A dilute two-dimensional Bose gas with three repulsive steps

Spinless bosons fill the plane, with ħ = mass = 1 and a pair potential v(r) that is 25 up to r = 0.1, 16 up to r = 0.6, 2.25 up to r = 1 and 0 beyond. We bound the ground-state energy per particle, e, in the thermodynamic limit, at the densities n = 0.001, n = 10⁻¹⁰, n = 5×10⁻²¹ and n = 10⁻⁴².

Bounds on e are rounded outwards (lower ones down, upper ones up), and the gaps between them come from the printed numbers. Each k² is rounded down.

Solve ∇²f = vf outwards, with I₀(κr) and K₀(κr), κ = √v: κ = 5 gives f′/f = 1.212 at r = 0.1, κ = 4 gives f′/f = 3.023 at r = 0.6 and κ = 1.5 gives f′/f = 1.3913 at r = 1. Matching ln(r/a) gives the scattering length a = exp(−1/1.3913) = 0.4874. Energies marked * are in units of the dilute limit, 2πn/|ln na²|.

Dyson's lemma. If −∇²f + vf = k²f has f > 0 and f′ ≥ 0 up to R, then integrating along rays in the other particles' Voronoi cells gives H ≥ k²X/2, where X counts the particles with a neighbour within R. The others form a packing, so their share is at most 2/(√3 nR²) (Thue), and e ≥ k²(1 − share)/2.

From above, take such an f with f′(b) just above 0, scaled to 1 from b on. Its product over pairs has e = (n/2)∫g(v − ½∇²ln f) (Jackson–Feenberg). The bracket is nonnegative, and as f ≤ 1 the pair distribution obeys g ≤ f²/(1 − h)², with h = n∫(1 − f²). So e ≤ e₂/(1 − h)², where e₂ = (n/2)∫(f′² + vf²).

Quantity | n = 0.001 | n = 10⁻¹⁰ | n = 5×10⁻²¹ | n = 10⁻⁴²
na² | 0.000238 | 2.38×10⁻¹¹ | 1.19×10⁻²¹ | 2.38×10⁻⁴³
R | 46 | 150000 | 2.1×10¹⁰ | 1.5×10²¹
k² | 0.000246 | 7.46×10⁻¹² | 1.91×10⁻²² | 1.82×10⁻⁴⁴
packed share | 0.5457 | 0.5132 | 0.524 | 0.5132
e* ≥ | 0.0742 | 0.0706 | 0.0697 | 0.0691
b | 15 | 40000 | 6×10⁹ | 4×10²⁰
h | 0.10751 | 0.0227 | 0.0123 | 0.00526
e₂* | 1.29484 | 1.1040 | 1.0479 | 1.0243
e* ≤ | 1.6256 | 1.1559 | 1.0742 | 1.0352

Cells (Lieb–Yngvason). In Neumann cells of side ℓ, keep a share η of the kinetic energy, with gap Δ = ηπ²/(2ℓ²), and turn the rest into UX, with U = (1 − η)k²/2. In the constant state |0⟩ of p particles, let q be the chance that a pair is within R, and q₀ ≤ 1 its value without walls. Then ⟨X⟩ ≥ x = p(q/q₀)(1 − (1 − q₀)^(p−1)), and counting pairs gives ⟨X²⟩/⟨X⟩ ≤ w = min(p, p(p − 1)q[2 + (p − 2)(4q₀ + (p − 3)q)]/x). Since X ≥ X|0⟩⟨0|X/⟨X⟩, the cell's energy Eₚ is at least the smaller root of E² − (Δ + Uw)E + ΔUx, and E₁ = 0. If Eₚ ≥ μp − c up to a p at which Eₚ ≥ μp, superadditivity extends that to all p, and e ≥ μ − c/(nℓ²). The tables show a few p, and their x, w and Eₚ* use unrounded inputs.

n = 0.001: ℓ = 44, R = 16, k² = 0.00279 and η = 0.62 give Δ* = 2.10, U* = 0.704 and q = 0.2959. Take μ* = 0.20587.
p | 2 | 3 | 4
x | 0.5919 | 1.407 | 2.280
w | 2.000 | 3.000 | 4.000
Eₚ* | 0.27023 | 0.57116 | 0.82360
Eₚ* − μ*p | −0.14151 | −0.04645 | 0.00012
The worst of all p ≤ 4 is p = 1, so e* ≥ 0.20587 − 0.20587/1.936, which certifies 0.0995.

n = 10⁻¹⁰: ℓ = 140000, R = 44000, k² = 9.67×10⁻¹¹ and η = 0.47 give Δ* = 4.61, U* = 0.998 and q = 0.2324. Take μ* = 0.3395.
p | 2 | 4 | 6
x | 0.4648 | 2.013 | 3.792
w | 2.000 | 4.000 | 6.000
Eₚ* | 0.3412 | 1.261 | 2.038
Eₚ* − μ*p | −0.3378 | −0.097 | 0.001
The worst of all p ≤ 6 is p = 1, so e* ≥ 0.3395 − 0.3395/1.96, which certifies 0.166.

n = 5×10⁻²¹: ℓ = 2×10¹⁰, R = 6.6×10⁹, k² = 2.03×10⁻²¹ and η = 0.32 give Δ* = 6.05, U* = 1.06 and q = 0.2522. Take μ* = 0.4172.
p | 2 | 4 | 6
x | 0.5044 | 2.109 | 3.878
w | 2.000 | 4.000 | 6.000
Eₚ* | 0.4169 | 1.546 | 2.512
Eₚ* − μ*p | −0.4175 | −0.1228 | 0.0088
The worst of all p ≤ 6 is p = 2, so e* ≥ 0.4172 − 0.4175/2, which certifies 0.208.

n = 10⁻⁴²: ℓ = 1.6×10²¹, R = 4.1×10²⁰, k² = 2.5×10⁻⁴³ and η = 0.36 give Δ* = 10.8, U* = 1.25 and q = 0.1636. Take μ* = 0.5186.
p | 2 | 6 | 9
x | 0.3272 | 3.259 | 6.012
w | 2.000 | 6.000 | 9.000
Eₚ* | 0.3409 | 2.850 | 4.678
Eₚ* − μ*p | −0.6963 | −0.2616 | 0.0106
The worst of all p ≤ 9 is p = 2, so e* ≥ 0.5186 − 0.6963/2.56, which certifies 0.246.

Result | n = 0.001 | n = 10⁻¹⁰ | n = 5×10⁻²¹ | n = 10⁻⁴²
e* ≥, cells reoptimized for Temple's Ux(Δ − Uw)/(Δ − Ux) | 0.0789 | 0.130 | 0.180 | 0.226
best gap/upper bound | 94% | 86% | 81% | 76%